Testing six moments of three qubits

X, Y, Z are Pauli matrices. Does any state have these means?
  (a) ⟨X₁X₃⟩ = −0.4, ⟨Z₁X₃⟩ = 0.3, ⟨X₁X₂X₃⟩ = 0.4, ⟨X₁Z₂X₃⟩ = 0.2, ⟨Z₁X₂X₃⟩ = −0.8, ⟨Z₁Z₂X₃⟩ = −0.4
  (b) ⟨X₁X₃⟩ = −0.5, ⟨Z₁X₃⟩ = −0.5, ⟨X₁X₂X₃⟩ = 0.1, ⟨X₁Z₂X₃⟩ = 0, ⟨Z₁X₂X₃⟩ = 0, ⟨Z₁Z₂X₃⟩ = 0.9
  (c) ⟨X₁X₃⟩ = −0.2, ⟨Z₁X₃⟩ = 0.3, ⟨X₁X₂X₃⟩ = −0.5, ⟨X₁Z₂X₃⟩ = 0.4, ⟨Z₁X₂X₃⟩ = −0.7, ⟨Z₁Z₂X₃⟩ = −0.7
  (d) ⟨X₁X₃⟩ = −0.2, ⟨Z₁X₃⟩ = 0.1, ⟨X₁X₂X₃⟩ = 0.7, ⟨X₁Z₂X₃⟩ = −0.6, ⟨Z₁X₂X₃⟩ = 0.4, ⟨Z₁Z₂X₃⟩ = −0.2

(a) For A = x₁ + x₂·iY₁X₂ + x₃·iY₁Z₂ + x₄·X₁X₃ + x₅·Z₁X₃ with real x, every state has ⟨A†A⟩ = xᵀMx ≥ 0. Here Mᵢⱼ is the real part of ⟨Oᵢ†Oⱼ⟩, for the operators O in A:
  M₁₁ = 1; M₁₂ = 0; M₁₃ = 0; M₁₄ = ⟨X₁X₃⟩; M₁₅ = ⟨Z₁X₃⟩
  M₂₂ = 1; M₂₃ = 0; M₂₄ = −⟨Z₁X₂X₃⟩; M₂₅ = ⟨X₁X₂X₃⟩
  M₃₃ = 1; M₃₄ = −⟨Z₁Z₂X₃⟩; M₃₅ = ⟨X₁Z₂X₃⟩
  M₄₄ = 1; M₄₅ = 0
  M₅₅ = 1
With the given numbers, M = [[1, 0, 0, −0.4, 0.3], [0, 1, 0, 0.8, 0.4], [0, 0, 1, 0.4, 0.2], [−0.4, 0.8, 0.4, 1, 0], [0.3, 0.4, 0.2, 0, 1]]. No principal 2 × 2 minor is negative. Completing squares,
  10xᵀMx = (2/5)(5x₂ + 4x₄ + 2x₅)² + (2/5)(5x₃ + 2x₄ + x₅)² + 2(−2x₁ + x₄ − 2x₅)² + (1/2)(2x₁ − 5x₅)² − (25/2)x₅².

The squared forms are independent, so a negative coefficient makes xᵀMx negative for some x, and no state has these means. For example, A = 1 − 3iY₁X₂ − iY₁Z₂ + 3X₁X₃ + Z₁X₃ demands 21 + 6⟨X₁X₃⟩ + 2⟨Z₁X₃⟩ + 18⟨Z₁X₂X₃⟩ − 6⟨X₁X₂X₃⟩ + 6⟨Z₁Z₂X₃⟩ − 2⟨X₁Z₂X₃⟩ ≥ 0, but 21 + 6·(−0.4) + 2·0.3 + 18·(−0.8) − 6·0.4 + 6·(−0.4) − 2·0.2 = −0.4.

(b) With the given numbers, M = [[1, 0, 0, −0.5, −0.5], [0, 1, 0, 0, 0.1], [0, 0, 1, −0.9, 0], [−0.5, 0, −0.9, 1, 0], [−0.5, 0.1, 0, 0, 1]]. Completing squares,
  10xᵀMx = (1/10)(10x₂ + x₅)² + (1/10)(10x₃ − 9x₄)² + (1/190)(−50x₁ + 19x₄)² + (1/990)(−50x₁ + 99x₅)² − (10690/1881)x₁².

No state has these means: A = 1 + 2iY₁Z₂ + 2X₁X₃ + Z₁X₃ demands 10 + 4⟨X₁X₃⟩ + 2⟨Z₁X₃⟩ − 8⟨Z₁Z₂X₃⟩ + 4⟨X₁Z₂X₃⟩ ≥ 0, but 10 + 4·(−0.5) + 2·(−0.5) − 8·0.9 = −0.2.

(c) With the given numbers, M = [[1, 0, 0, −0.2, 0.3], [0, 1, 0, 0.7, −0.5], [0, 0, 1, 0.7, 0.4], [−0.2, 0.7, 0.7, 1, 0], [0.3, −0.5, 0.4, 0, 1]]. Completing squares,
  10xᵀMx = (1/10)(10x₁ − 2x₄ + 3x₅)² + (1/10)(10x₂ + 7x₄ − 5x₅)² + (1/10)(10x₃ + 7x₄ + 4x₅)² + (1/500)(13x₄ + 50x₅)² − (269/500)x₄².

No state has these means: A = 1 − 3iY₁X₂ − 2iY₁Z₂ + 4X₁X₃ − Z₁X₃ demands 31 + 8⟨X₁X₃⟩ − 2⟨Z₁X₃⟩ + 24⟨Z₁X₂X₃⟩ + 6⟨X₁X₂X₃⟩ + 16⟨Z₁Z₂X₃⟩ + 4⟨X₁Z₂X₃⟩ ≥ 0, but 31 + 8·(−0.2) − 2·0.3 + 24·(−0.7) + 6·(−0.5) + 16·(−0.7) + 4·0.4 = −0.6.

(d) With the given numbers, M = [[1, 0, 0, −0.2, 0.1], [0, 1, 0, −0.4, 0.7], [0, 0, 1, 0.2, −0.6], [−0.2, −0.4, 0.2, 1, 0], [0.1, 0.7, −0.6, 0, 1]]. Completing squares,
  10xᵀMx = (2/5)(5x₃ + x₄ − 3x₅)² + (1/10)(10x₁ − 2x₄ + x₅)² + (7/90)(10x₂ + 2x₄ + 9x₅)² + (5/9)(2x₂ − 5x₄)² − 5x₄².

No state has these means: A = 1 + 3iY₁X₂ − 2iY₁Z₂ + 2X₁X₃ − 3Z₁X₃ demands 27 + 4⟨X₁X₃⟩ − 6⟨Z₁X₃⟩ − 12⟨Z₁X₂X₃⟩ − 18⟨X₁X₂X₃⟩ + 8⟨Z₁Z₂X₃⟩ + 12⟨X₁Z₂X₃⟩ ≥ 0, but 27 + 4·(−0.2) − 6·0.1 − 12·0.4 − 18·0.7 + 8·(−0.2) + 12·(−0.6) = −0.6.